Ising model on the simple cubic lattice, with J₁, J₂, J₄ and J₅

The infinite simple cubic lattice consists of the integer points (x, y, z), with metric R² = x² + y² + z². Each site has a spin σ = ±1, and H = Σ J σᵢσⱼ, counting each pair once, with couplings labelled by symmetry class.

class | R² | example | pairs per site
1 | 1 | (0,0,0) to (1,0,0) | 3
2 | 2 | (0,0,0) to (1,1,0) | 6
4 | 4 | (0,0,0) to (2,0,0) | 3
5 | 5 | (0,0,0) to (2,1,0) | 12

Bound the ground-state energy per site, E₀, for (J₁, J₂, J₄, J₅) = (−3, 1, 1, 1), (5, 2, 4, 1), (2, 2, −1, −1) and (10, 10, 2, −11).

With spatial averages C = ⟨σᵢσⱼ⟩, the energy per site is E = 3J₁C₁ + 6J₂C₂ + 3J₄C₄ + 12J₅C₅. An inequality that holds in every state of a small cluster can be averaged over all the cluster's symmetry images. That makes it a linear constraint on these moments in any configuration, periodic or not. Below, a, b, c, … are the values on a cluster's sites, in order, and brackets give the classes of their pairs. Each step adds a constraint that the last optimum violates, and minimizes E again. The steps were picked from a wider search, with the final certificate known.

For (−3, 1, 1, 1), E = −9C₁ + 6C₂ + 3C₄ + 12C₅. Term by term, E ≥ −30 at the moments (C₁, C₂, C₄, C₅) = (1, −1, −1, −1).
On the triangle a (0,0,0), b (2,1,0), c (1,2,0) [bc in class 2; ab, ac in 5], ⟨(a+b+c)²⟩ = 3 + 2C₂ + 4C₅ ≥ 1, as the sum is odd, so L₁ = 1 + C₂ + 2C₅ ≥ 0. It was −2 at the last optimum; now linear programming gives E ≥ −18 at (1, −1, −1, 0).
On the straight row a (0,0,0), b (1,0,0), c (2,0,0) [ab, bc in 1; ac in 4], (a−b+c)² ≥ 1 gives L₂ = 1 − 2C₁ + C₄ ≥ 0. It was −2; now E ≥ −12 at (1, −1, 1, 0).
On (0,0,0), (2,0,0), (0,1,0) [ac in 1; ab in 4; bc in 5], (b+c−a)² ≥ 1 gives L₃ = 1 − C₁ − C₄ + C₅ ≥ 0. It was −1; now E ≥ −11 at (2/3, −1, 1/3, 0).
On (0,0,0), (1,0,0), (0,1,0) [ab, ac in 1; bc in 2], (b+c−a)² ≥ 1 gives L₄ = 1 − 2C₁ + C₂ ≥ 0. It was −4/3; now E ≥ −21/2 at (1/2, 0, 0, −1/2).
On a (−1,0,0), b (0,0,0), c (1,0,0), d (0,2,0), e (0,0,1) [ab, bc, be in 1; ae, ce in 2; ac, bd in 4; ad, cd, de in 5], ⟨(a−b+c+d+e)²⟩ = 5 − 6C₁ + 4C₂ + 6C₅ ≥ 1, so L₅ = 2 − 3C₁ + 2C₂ + 3C₅ ≥ 0. It was −1; now E ≥ −10 at (1/3, 1, −1/3, −1).
On (0,0,0), (2,0,0), (1,2,0) [ab in 4; ac, bc in 5], (a+b+c)² ≥ 1 gives L₆ = 1 + C₄ + 2C₅ ≥ 0. It was −4/3; now E ≥ −9 at (0, −1, −1, 0).
On the centred square a (0,−1,0), b (−1,0,0), c (0,0,0), d (1,0,0), e (0,1,0) [ac, bc, cd, ce in 1; ab, ad, be, de in 2; ae, bd in 4], ⟨(a+b−c+d+e)²⟩ = 5 − 8C₁ + 8C₂ + 4C₄ ≥ 1, so L₇ = 1 − 2C₁ + 2C₂ + C₄ ≥ 0. It was −2; now E ≥ −8 at (1/3, 0, −1/3, −1/3).
The certificate is E + 8 = (1/4)L₂ + (5/2)L₅ + (9/4)L₆ + (1/2)L₇, in which no term is negative. From above, a search of periodic cells suggests σ = −1 only where y − z ≡ 0, 1 mod 4 (4-site cell). Per cell 4 of 12, 12 of 24, 8 of 12 and 32 of 48 pairs are antiparallel, which matches the optimum, so E₀ = −8.
Relative to the ordering energy (a uniformly random configuration’s energy minus this one’s), 8, the gap went 275%, 125%, 50%, 38%, 31%, 25%, 13%, 0, and dropping one constraint reopens it to 3.1% (L₂), 31% (L₅), 25% (L₆) or 13% (L₇). For general couplings the multipliers are (2J₄ − 5J₁ − 12J₂ − 4J₅)/4 on L₂, (4J₅ − J₁ − 2J₄)/2 on L₅, (3J₁ + 6J₄ + 12J₅)/4 on L₆ and (J₁ + 6J₂ + 2J₄ − 4J₅)/2 on L₇. Varying J₄ alone, the proof holds for 1/2 ≤ J₄ ≤ 7/2. Above 7/2 the structure is beaten by σ = −1 only where x + y − z ≡ 0, 1 mod 4 (4-site cell), with moments (0, 0, −1, 0).

For (5, 2, 4, 1), E = 15C₁ + 12C₂ + 12C₄ + 12C₅. With L₁ to L₇, E ≥ −39 at (−1, −1, −1, 0).
On the sites of L₂, (a+b+c)² ≥ 1 gives L₈ = 1 + 2C₁ + C₄ ≥ 0. It was −2; now E ≥ −39/2 at (−1/2, −1, 0, 0).
On (1,0,0), (0,1,0), (0,0,1) [all pairs in class 2], (a+b+c)² ≥ 1 gives L₉ = 1 + 3C₂ ≥ 0. It was −2; now E ≥ −17 at (−1/3, −1/3, −1/3, −1/3).
On a (0,0,0), b (2,0,0), c (0,1,0), d (2,1,0), e (1,2,0) [ac, bd in 1; ce, de in 2; ab, cd in 4; ad, ae, bc, be in 5], ⟨(a+b+c+d+e)²⟩ = 5 + 4C₁ + 4C₂ + 4C₄ + 8C₅ ≥ 1, so L₁₀ = 1 + C₁ + C₂ + C₄ + 2C₅ ≥ 0. It was −2/3; now E ≥ −27/2 at (−1/6, −1/3, −2/3, 1/12).
On a (0,−1,0), b (−1,0,0), c (1,0,0), d (0,1,0), e (0,0,1) [ab, ac, ae, bd, be, cd, ce, de in 2; ad, bc in 4], ⟨(a+b+c+d+e)²⟩ = 5 + 16C₂ + 4C₄ ≥ 1, so L₁₁ = 1 + 4C₂ + C₄ ≥ 0. It was −1; now E ≥ −12 at (−2/3, −1/3, 1/3, −1/6).
The certificate is E + 12 = (9/2)L₈ + 6L₁₀ + (3/2)L₁₁. Take σ = −1 only where x + y − z ≡ 0, 1 mod 4 (4-site cell). Per cell 6 of 12, 12 of 24, 12 of 12 and 24 of 48 pairs are antiparallel, and the moments are (0, 0, −1, 0), so E₀ = −12.
Relative to the ordering energy, 12, the gap went 225%, 63%, 42%, 13%, 0, and dropping one constraint reopens it to 75% (L₈), 30% (L₁₀) or 13% (L₁₁). The simpler choice of σ = −1 only where x + y + z ≡ 0 mod 2 (2-site cell, rock-salt order) has moments (−1, 1, 1, −1), so the certificate's nonzero term is L₁₁ = 6, and it lies (3/2)·6 = 9 above the lower bound.

For (2, 2, −1, −1), E = 6C₁ + 12C₂ − 3C₄ − 12C₅. With L₁ to L₁₁, E ≥ −25 at (−1, −1/3, 1, 1).
On the sites of L₁, (b+c−a)² ≥ 1 gives L₁₂ = 1 + C₂ − 2C₅ ≥ 0. It was −4/3; now E ≥ −17 at (−1, −1/3, 1, 1/3).
On the sites of L₄, (a+b+c)² ≥ 1 gives L₁₃ = 1 + 2C₁ + C₂ ≥ 0. It was −4/3; now E ≥ −13 at (−1/3, −1/3, 1, 1/3).
On the sites of L₃, (a−b+c)² ≥ 1 gives L₁₄ = 1 + C₁ − C₄ − C₅ ≥ 0. It was −2/3; now E ≥ −11 at (−1/3, −1/3, 1/3, 1/3).
On a (0,0,0), b (1,0,0), c (2,0,0), d (0,1,0), e (0,0,1) [ab, ad, ae, bc in 1; bd, be, de in 2; ac in 4; cd, ce in 5], ⟨(a+b−c+d+e)²⟩ = 5 + 4C₁ + 6C₂ − 2C₄ − 4C₅ ≥ 1, so L₁₅ = 2 + 2C₁ + 3C₂ − C₄ − 2C₅ ≥ 0. It was −2/3; now E ≥ −9 at (−1/2, 0, 0, 1/2).
The certificate is E + 9 = 3L₁₂ + 3L₁₅. Take σ = −1 only where z ≡ 0 mod 2 (2-site cell). Per cell 2 of 6, 8 of 12, 0 of 6 and 8 of 24 pairs are antiparallel, and the moments are (1/3, −1/3, 1, 1/3), so E₀ = −9.
Relative to the ordering energy, 9, the gap went 178%, 89%, 44%, 22%, 0, and dropping one constraint reopens it to 40% (L₁₂) or 22% (L₁₅). The simpler choice of σ = +1 everywhere has moments (1, 1, 1, 1), so the certificate's nonzero term is L₁₅ = 4, and it lies 3·4 = 12 above the lower bound.

For (10, 10, 2, −11), E = 30C₁ + 60C₂ + 6C₄ − 132C₅. With L₁ to L₁₅, E ≥ −84 at (−1/3, 1, −1/3, 1).
On the sites of L₆, (a+b−c)² ≥ 1 gives L₁₆ = 1 + C₄ − 2C₅ ≥ 0. It was −4/3; now E ≥ −81 at (−1/2, 0, 0, 1/2).
On the sites of L₅, ⟨(a+b+c−d+e)²⟩ = 5 + 6C₁ + 4C₂ − 6C₅ ≥ 1, so L₁₇ = 2 + 3C₁ + 2C₂ − 3C₅ ≥ 0. It was −1; now E ≥ −72 at (−1/5, 1/5, 1/5, 3/5).
On a (0,0,−2), b (0,0,−1), c (0,−2,0), d (0,−1,0), e (−2,0,0), f (−1,0,0), g (1,0,0), k (2,0,0), l (0,1,0), m (0,2,0), o (0,0,1), p (0,0,2), add these lines, whose means follow the arrows:
  bd + bf + bg + bl + df + dg + do + fl + fo + gl + go + lo → 12C₂
  2(bo + dl + fg) → 6C₄
  −(ad + af + ag + al + bc + be + bk + bm + cf + cg + co + de + dk + dp + el + eo + fm + fp + gm + gp + kl + ko + lp + mo) → −24C₅
Over 2¹² states the least sum is −10, so L₁₈ = 5 + 6C₂ + 3C₄ − 12C₅ ≥ 0. It was −2/5; now E ≥ −69 at (−1/6, 0, 1/3, 1/2).
On a cluster of 16 sites, optimized weights (not listed), checked on all 2¹⁶ states, give L₁₉ = 41 + 30C₁ + 42C₂ − 3C₄ − 96C₅ ≥ 0. It was −13; now E ≥ −56 at (−1/3, 0, −1/3, 1/3).
The certificate is E + 56 = 3L₁₈ + L₁₉. Take σ = −1 only where x + 2y − z ≡ 0, 1 mod 4 (4-site cell). Per cell 8 of 12, 12 of 24, 8 of 12 and 16 of 48 pairs are antiparallel, which matches the optimum, so E₀ = −56.
Relative to the ordering energy, 56, the gap went 50%, 45%, 29%, 23%, 0, and dropping one constraint reopens it to 8.6% (L₁₈) or 23% (L₁₉). The simpler choice of σ = −1 only where z ≡ 0 mod 2 (2-site cell) has moments (1/3, −1/3, 1, 1/3), so the certificate's nonzero terms are L₁₈ = 2 and L₁₉ = 2, and it lies 3·2 + 2 = 8 above the lower bound.

The searches whose results were kept took 2 s.